A one-dimensional cluster ABCD with contact forces

The real line holds one particle A of mass 1, one particle B of mass 2, one particle C of mass 2 and one particle D of mass 1. H = Σpᵢ²/2mᵢ + Σgᵢⱼδ(xᵢ − xⱼ) over six pairs (ħ = 1), where g(AB) = −3, g(AC) = −2, g(AD) = −4, g(BC) = −4, g(BD) = 2 and g(CD) = −4. Is ABCD stable, and where is the bottom E of its spectrum?

Decimal bounds, including those on the margin of stability, are rounded outwards (lower ones down, upper ones up). Percentages come from the printed bounds.

A pair of reduced mass μ has the cusp exp(−κ|x|), with κ = −μg: κ(AB) = 3 × 2/3 = 2, κ(AC) = 2 × 2/3 = 4/3, κ(AD) = 4 × 1/2 = 2, κ(BC) = 4 × 1 = 4, κ(BD) = −2 × 2/3 = −4/3 and κ(CD) = 4 × 2/3 = 8/3. So AB is bound at −½ × 2 × 3 = −3, AC is bound at −½ × 4/3 × 2 = −4/3, AD is bound at −½ × 2 × 4 = −4, BC is bound at −½ × 4 × 4 = −8 and CD is bound at −½ × 8/3 × 4 = −16/3.

Hall–Post: the internal kinetic energy is the sum of the pairs' relative ones with weights (mᵢ + mⱼ)/6, and each weight divides that pair's energy. Dropping the BD repulsion leaves E ≥ −3/(1/2) − (4/3)/(1/2) − 4/(1/3) − 8/(2/3) − (16/3)/(1/2) = −130/3 ≥ −43.3334.

Barta: E is at least the least Hψ/ψ of any positive ψ. The product ψ of the six cusps cancels every δ, and decays in each gap at the rate a = Σκ of the pairs spanning it. With vᵢ = −∂ᵢ ln ψ/mᵢ, the twelve orderings up to reflection have
ordering | a | v | Hψ/ψ = −Σ½mv² | probability
ABCD | 16/3, 6, 10/3 | −16/3, −1/3, 4/3, 10/3 | −65/3 | 0.1187
ABDC | 16/3, 6, 8 | −16/3, −1/3, −2, 4 | −97/3 | 0.0495
ACBD | 16/3, 32/3, 10/3 | −16/3, −8/3, 11/3, 10/3 | −121/3 | 0.0668
ACDB | 16/3, 32/3, 14/3 | −16/3, −8/3, 6, 7/3 | −403/9 | 0.0477
ADBC | 16/3, 14/3, 8 | −16/3, 2/3, −5/3, 4 | −299/9 | 0.0636
ADCB | 16/3, 14/3, 14/3 | −16/3, 2/3, 0, 7/3 | −179/9 | 0.1090
BACD | 14/3, 6, 10/3 | −7/3, −4/3, 4/3, 10/3 | −41/3 | 0.1357
BADC | 14/3, 6, 8 | −7/3, −4/3, −2, 4 | −73/3 | 0.0565
BCAD | 14/3, 14/3, 10/3 | −7/3, 0, 4/3, 10/3 | −107/9 | 0.1744
BDAC | 14/3, 32/3, 8 | −7/3, −6, 8/3, 4 | −43 | 0.0318
CABD | 8, 32/3, 10/3 | −4, −8/3, 11/3, 10/3 | −347/9 | 0.0445
CBAD | 8, 14/3, 10/3 | −4, 5/3, 4/3, 10/3 | −227/9 | 0.1018
The least value, in ACDB, proves E ≥ −403/9 ≥ −44.7778. The probabilities go as 1/Πa, and averaging with their unrounded values gives E ≤ −120041/4953 ≤ −24.2360.

The v need not be a gradient. Squaring ∂ᵢ + mᵢvᵢ proves E ≥ −max Σ½mv² whenever the separation speeds of two neighbours, before and after their exchange, add up to at least −2g: 6 for AB, 4 for AC, 8 for AD, 8 for BC, −4 for BD and 8 for CD. The optimum rounds to this, with v reversed and negated in mirror images.
ordering | v | Σ½mv²
ABCD | −5.1, −1.23, 1.68, 4.21 | 26.20235
ABDC | −4.87, −0.1, −1.95, 3.52 | 26.1601
ACBD | −4.43, −2.04, 3.05, 2.39 | 26.1326
ACDB | −4.23, −1.81, 4.84, 1.5 | 26.18535
ADBC | −4.75, 0.66, −1.49, 3.53 | 26.18005
ADCB | −5.56, −1.16, 0.19, 3.17 | 26.2146
BACD | −3.3, −1.17, 1.35, 5.06 | 26.19875
BADC | −2.96, −1.73, −0.3, 3.99 | 26.22315
BCAD | −3.42, 0.07, 1.55, 5.15 | 26.1638
BDAC | −1.53, −4.95, 1.62, 3.2 | 26.14435
CABD | −3.44, −1.83, 3.09, 2.51 | 26.2062
CBAD | −3.8, 0.71, 1.79, 4.38 | 26.13835
In ABCD, for instance, AB has 3.87 + 2.13 = 6 with BACD, BC has 2.91 + 5.09 = 8 with ACBD and CD has 2.53 + 5.47 = 8 with ABDC. Hence E ≥ −26.22315.

For an upper bound, let the rate in a gap depend freely on the two groups that it separates: a = 5.1 for A–BCD, 5.5 for B–ACD, 7.6 for C–ABD, 4 for D–ABC, 6.8 for AB–CD, 9.8 for AC–BD and 5.6 for AD–BC.
ordering | probability, rounded to sum to 1 | v | Σ½mv² | contacts Σga
ABCD | 0.1190 | −5.1, −0.85, 1.4, 4 | 23.69 | −15.3 − 27.2 − 16 = −58.5
ABDC | 0.0626 | −5.1, −0.85, −0.8, 3.8 | 28.49 | −15.3 + 13.6 − 30.4 = −32.1
ACBD | 0.0825 | −5.1, −2.35, 2.9, 4 | 34.94 | −10.2 − 39.2 + 8 = −41.4
ACDB | 0.0600 | −5.1, −2.35, 4.3, 2.75 | 35.34 | −10.2 − 39.2 + 11 = −38.4
ADBC | 0.0760 | −5.1, −0.5, −1, 3.8 | 28.57 | −20.4 + 11.2 − 30.4 = −39.6
ADCB | 0.1050 | −5.1, −0.5, 0.05, 2.75 | 20.70 | −20.4 − 22.4 − 22 = −64.8
BACD | 0.1103 | −2.75, −1.3, 1.4, 4 | 18.37 | −16.5 − 13.6 − 16 = −46.1
BADC | 0.0581 | −2.75, −1.3, −0.8, 3.8 | 23.17 | −16.5 − 27.2 − 30.4 = −74.1
BCAD | 0.1339 | −2.75, −0.05, 1.6, 4 | 16.85 | −22 − 11.2 − 16 = −49.2
BDAC | 0.0403 | −2.75, −4.3, 2.2, 3.8 | 33.67 | 11 − 39.2 − 15.2 = −43.4
CABD | 0.0554 | −3.8, −2.2, 2.9, 4 | 33.27 | −15.2 − 29.4 + 8 = −36.6
CBAD | 0.0969 | −3.8, 1, 1.6, 4 | 24.72 | −30.4 − 16.8 − 16 = −63.2
The unrounded entries give E ≤ −25.2096, and sums of 3, 8 and 24 such functions give −25.4029, −25.5127 and −25.5509 (1.2 s).

Against E ≤ −25.5509, relative gaps are 70% for Hall–Post, 75% for Barta and 2.5% for the unrounded v, whose bound is −26.1785 (30 ms). Dropping the BD repulsion lowers that to −30.071. Uncertified, the optimum's multipliers (and the trial state) give probability 0.114 (0.121) to ABCD, 0.102 (0.119) to BCAD and 0.095 (0.105) to ADCB, the trial state's three likeliest orderings, while ⟨δ⟩ is 2.96 (2.93) for AB, 2.95 (2.92) for AC, 2.71 (2.66) for AD, 4.31 (4.29) for BC, 1.51 (1.82) for BD and 3.12 (3.05) for CD.

The same bound on the fragments gives thresholds of at least −15.2725 for D + ABC, at least −13.8315 for B + ACD, −12 for AD + BC, at least −11.5791 for A + BCD, −25/3 for AB + CD, at least −6.5657 for C + ABD and −4/3 for AC + BD. So ABCD is stable, by at least 10.2784, or about 40% of |E|.